A bound from hypervirial identities for a quadratic-plus-quartic potential in five dimensions

(a) A particle in five dimensions has H = −∇² + V with V = r⁴ + r²/2 (ħ²/2m = 1). E₀ is its lowest energy with angular momentum ℓ = 1. Bound E₀ from below using only the relations between the moments of an eigenstate.
(b) As in (a), with V = r⁴ + r².
(c) As in (a), with V = r⁴ + 9r².

Bounds are rounded outwards (lower ones down, upper ones up). Gaps and percentages come from the rounded numbers as printed.

(a) Writing ψ = rYf(r), with Y a spherical harmonic, makes f a radial function in 7 dimensions, with ∇²f = f″ + 6f′/r and weight r⁶.

In an eigenstate the commutator of H with rⁿ⁺¹ d/dr averages to zero. Eliminating f′² by the equation of motion leaves E⟨rⁿ⟩ = ⟨rⁿV + rⁿ⁺¹V′/(2n + 2)⟩ − (n(n − 5)(n + 5)/(4(n + 1)))⟨rⁿ⁻²⟩. A combination of these reads E⟨w⟩ = ⟨wU⟩, and if its weight w(r) is positive then E ≥ inf U.

Here
  n = 2: E⟨r²⟩ = ⟨5r⁶/3 + 2r⁴/3 + 7/2⟩
The weight w = r² gives wU = 5r⁶/3 + 2r⁴/3 + 7/2, and
  r²(U − 29/5) = 5r⁶/3 + 2r⁴/3 − 29r²/5 + 7/2 = (5/3)r²(r² − 1)² + 4(r² − 14/15)² + 7/450 ≥ 0
so E₀ ≥ 29/5 = 5.8.

Add
  n = 4: E⟨r⁴⟩ = ⟨7r⁸/5 + 3r⁶/5 + 9r²/5⟩
  n = 6: E⟨r⁶⟩ = ⟨9r¹⁰/7 + 4r⁸/7 − 33r⁴/14⟩
The weight w = r⁶ − 5r⁴ + 7r² = r²(r² − 5/2)² + 3r²/4 gives wU = 9r¹⁰/7 − 45r⁸/7 + 26r⁶/3 + 97r⁴/42 − 9r² + 49/2, and
  r²(r⁴ − 5r² + 7)(U − 83/12) = 9r¹⁰/7 − 45r⁸/7 + 7r⁶/4 + 1033r⁴/28 − 689r²/12 + 49/2 = (r² − 1)²[(r² − 5/2)²(9r²/7 + 11/7) + (r² − 26/7)² + 44/147] + (7/3)(r² − 1/2)² ≥ 0
so E₀ ≥ 83/12 > 6.91.

Upper bound. The mean energy of any trial state is at least E₀. The state f = e^(−ar²/2) has ⟨rⁿ⁺²⟩/⟨rⁿ⟩ = (n + 7)/(2a), and kinetic energy 7a/2. So ⟨H⟩ = 7a/2 + 63/(4a²) + 7/(4a), which has a minimum near a = 2.16, and a = 9/4 gives E₀ ≤ 63/8 + 28/9 + 7/9 = 847/72 < 11.77.

So 6.91 ≤ E₀ ≤ 11.77, a gap of 42% of the height above the bottom of the well. Numerically (uncertified) E₀ ≈ 11.680. On the same scale the lower bounds 5.80 and 6.91 miss it by 50% and 41%, and the upper by 0.77%.

(b) Here
  n = 2: E⟨r²⟩ = ⟨5r⁶/3 + 4r⁴/3 + 7/2⟩
The weight w = r² gives wU = 5r⁶/3 + 4r⁴/3 + 7/2, and
  r²(U − 19/3) = 5r⁶/3 + 4r⁴/3 − 19r²/3 + 7/2 = (r² − 1)²(5r²/3 + 2) + (8/3)(r² − 3/4)² ≥ 0
so E₀ ≥ 19/3 > 6.33.

Add
  n = 4: E⟨r⁴⟩ = ⟨7r⁸/5 + 6r⁶/5 + 9r²/5⟩
  n = 6: E⟨r⁶⟩ = ⟨9r¹⁰/7 + 8r⁸/7 − 33r⁴/14⟩
The weight w = r⁶ − 4r⁴ + 5r² = r²(r² − 2)² + r² gives wU = 9r¹⁰/7 − 156r⁸/35 + 53r⁶/15 + 181r⁴/42 − 36r²/5 + 35/2, and
  r²(r⁴ − 4r² + 5)(U − 37/5) = 9r¹⁰/7 − 156r⁸/35 − 58r⁶/15 + 7121r⁴/210 − 221r²/5 + 35/2 = (r² − 1)²[(r² − 2)²(9r²/7 + 2113/805) + (182/345)(r² − 51/14)²] + 11r⁸/105 + r⁶/15 ≥ 0
so E₀ ≥ 37/5 = 7.4.

Upper bound. The state f = e^(−ar²/2) has ⟨rⁿ⁺²⟩/⟨rⁿ⟩ = (n + 7)/(2a), and kinetic energy 7a/2. So ⟨H⟩ = 7a/2 + 63/(4a²) + 7/(2a), which has a minimum near a = 2.24, and a = 7/3 gives E₀ ≤ 49/6 + 81/28 + 3/2 = 1055/84 < 12.56.

So 7.40 ≤ E₀ ≤ 12.56, a gap of 41% of the height above the bottom of the well. Numerically (uncertified) E₀ ≈ 12.486. On the same scale the lower bounds 6.33 and 7.40 miss it by 49% and 41%, and the upper by 0.59%.

(c) Here
  n = 2: E⟨r²⟩ = ⟨5r⁶/3 + 12r⁴ + 7/2⟩
The weight w = r² gives wU = 5r⁶/3 + 12r⁴ + 7/2, and
  r²(U − 53/4) = 5r⁶/3 + 12r⁴ − 53r²/4 + 7/2 = (r² − 1/2)²(5r²/3 + 41/3) + 1/12 ≥ 0
so E₀ ≥ 53/4 = 13.25.

Add
  n = 4: E⟨r⁴⟩ = ⟨7r⁸/5 + 54r⁶/5 + 9r²/5⟩
  n = 6: E⟨r⁶⟩ = ⟨9r¹⁰/7 + 72r⁸/7 − 33r⁴/14⟩
The weight w = r⁶ − 3r⁴ + 3r² = r²(r² − 3/2)² + 3r²/4 gives wU = 9r¹⁰/7 + 213r⁸/35 − 137r⁶/5 + 471r⁴/14 − 27r²/5 + 21/2, and
  r²(r⁴ − 3r² + 3)(U − 301/20) = 9r¹⁰/7 + 213r⁸/35 − 849r⁶/20 + 11031r⁴/140 − 1011r²/20 + 21/2 = (r² − 1/2)²[(r² − 2)²(9r²/7 + 207/20) + 303r⁴/140 + 6r²/7] + (3/20)(r² − 1)² ≥ 0
so E₀ ≥ 301/20 = 15.05.

Upper bound. The state f = e^(−ar²/2) has ⟨rⁿ⁺²⟩/⟨rⁿ⟩ = (n + 7)/(2a), and kinetic energy 7a/2. So ⟨H⟩ = 7a/2 + 63/(4a²) + 63/(2a), which has a minimum near a = 3.41, and a = 7/2 gives E₀ ≤ 49/4 + 9/7 + 9 = 631/28 < 22.536.

So 15.050 ≤ E₀ ≤ 22.536, a gap of 33% of the height above the bottom of the well. Numerically (uncertified) E₀ ≈ 22.5192. On the same scale the lower bounds 13.250 and 15.050 miss it by 41% and 33%, and the upper by 0.075%.